Is there a gap in a qubit chain with the move 011 ↔ 101?

Each site of an infinite chain has the states |0⟩, |1⟩, and H = Σhᵢ, where hᵢ acts on 3 consecutive sites as 2P₁ + (1/2)P₂, with orthogonal projectors on
P₁: 2|011⟩ − 3|101⟩
P₂: |100⟩
Bound Δ, the infimum of the positive spectrum over all finite defects and domain walls between zero-energy states.

All bounds are rounded outwards (lower ones down, upper ones up). The percentage width comes from the printed bounds, as does the percentage after “at least”, which is rounded down.

The moves conserve the count N(1). Up to period 3, the repeating patterns on which no term acts are 0 and 1.

Upper bounds. H maps a finite defect in such patterns only to other shapes and positions of it, and any positive level among these is at least Δ (z is the Bloch phase per step, tried at ±1). A search of hundreds of defects for low levels gave these examples:
- …000 11001 000… and …000 101001 000… form a closed class, which stays in place. On it 13H = [[21,−12], [−12,31]]. Here the lowest level is 1.
- …111 000… cannot move. On it H = 1/2.
- …111 0 111… only hops, in steps of 1. On it 13H = 26 − 12z − 12z⁻¹. At z = 1 this is 2/13.
- …000 111… reaches more than 1000 shapes. Keeping 3, 10, 40, 200, 1000 of them, always adding the narrowest neighbour (widths up to 3, 5, 7, 10, 12), and minimizing ⟨H²⟩/⟨H⟩, which ignores zero modes, gives Δ ≤ 0.571, 0.219, 0.0725, 0.0277, 0.0238.

On 4 sites, h₁+h₂ splits the strings on which it acts into connected classes:
0011 0101 (and 1 more with this spectrum): [[8,−12], [−12,18]]/13, eigenvalues 0, 2
0100 (and 3 more with this spectrum): 1/2
0111 1011 1101: [[8,−12,0], [−12,26,−12], [0,−12,18]]/13, eigenvalues 0, 14/13, 38/13

On 5 sites, h₁+h₂+h₃ has these classes:
00011 00101 (and 1 more with this spectrum): [[8,−12], [−12,18]]/13, eigenvalues 0, 2
00100 (and 8 more with this spectrum): 1/2
00111 01011 01101 10011 10101: [[16,−24,0,0,0], [−24,52,−24,0,0], [0,−24,52,0,−24], [0,0,0,29,−24], [0,0,−24,−24,72]]/26, eigenvalues 0.0196, 0.583, 1.35, 2.76, …
01100 10100: [[29,−24], [−24,49]]/26, eigenvalues 1/2, 5/2
01110 10110 11010: [[8,−12,0], [−12,26,−12], [0,−12,18]]/13, eigenvalues 0, 14/13, 38/13
01111 10111 11011 11101: [[8,−12,0,0], [−12,26,−12,0], [0,−12,26,−12], [0,0,−12,18]]/13, characteristic polynomial x(x − 2)(169x² − 676x + 388), eigenvalues 0, (26 − 12√2)/13, 2, (26 + 12√2)/13

Lower bounds. Let εₘ be the least nonzero level of m consecutive terms with open ends. Terms more than 2 apart commute, so their products are ≥ 0, and ‖h‖ ≤ 2. Squaring the block and adding its translates, as Knabe did, then gives Δ ≥ (mεₘ − 2² × 2)/(m − 2), which no length below makes positive. More flexibly, a semidefinite program makes Σᵢⱼhᵢhⱼ/(m − |i − j|) − γΣhᵢ/m + Y⊗1 − 1⊗Y ≥ 0 on the block, where Y acts on the excited states of m − 1 terms, within each class of strings that they connect. Over all translates Y cancels and only distant products are missing, so H² ≥ γH and Δ ≥ γ.
m | largest matrix | εₘ ≥ | in the class of | unknowns in Y | γ | seconds
3 | 5 | 0.0195 | 00111 | 9 | fails (≈ −1.6) | 0.03
4 | 9 | 0.0195 | 000111 | 38 | fails (≈ −1.2) | 0.04
5 | 14 | 0.0195 | 0000111 | 127 | 0.0121 | 0.3
6 | 28 | 0.0195 | 00000111 | 405 | 0.0206 | 0.6
7 | 48 | 0.0195 | 000000111 | 1265 | 0.0222 | 2
8 | 90 | 0.0195 | 0000000111 | 4135 | 0.0226 | 14
9 | 165 | 0.0195 | 00000000111 | – | not run | 0.3

What mattered at m = 7. Each version of that inequality is limited by a worst block state (uncertified), whose products at distance 0, 1, … add up to about the best γ, in units of its energy. With Y = 0 it has ≈0, ≈0, ≈0, 26, 27, 24, 23% of its energy on successive terms (averaged over degenerate states), whereas Y forces equal shares.
version | % of its energy in the leading parts of h | products by distance | γ
Y = 0 | P₁: 84, P₂: 16 | 1.759, −0.116, −2.246, ≈0, ≈0, ≈0, ≈0 | none
no products beyond distance 2 | P₁: 77, P₂: 23 | 1.657, −0.421, −1.340 | none
full | P₁: 67, P₂: 33 | 1.5043, −0.3005, −1.2503, 0.0453, 0.0217, 0.0014, 0.0002 | 0.0222

So 0.0226 ≤ Δ ≤ 0.0238, a width of 5.0% of the upper bound. The level ε₉ ≤ 0.0196, with ≈0, ≈0, ≈0, ≈0, ≈0, 31, 32, 19, 18% of its energy on successive terms (averaged over its degenerate states), lies at least 13% below Δ: the ends put it inside the bulk gap.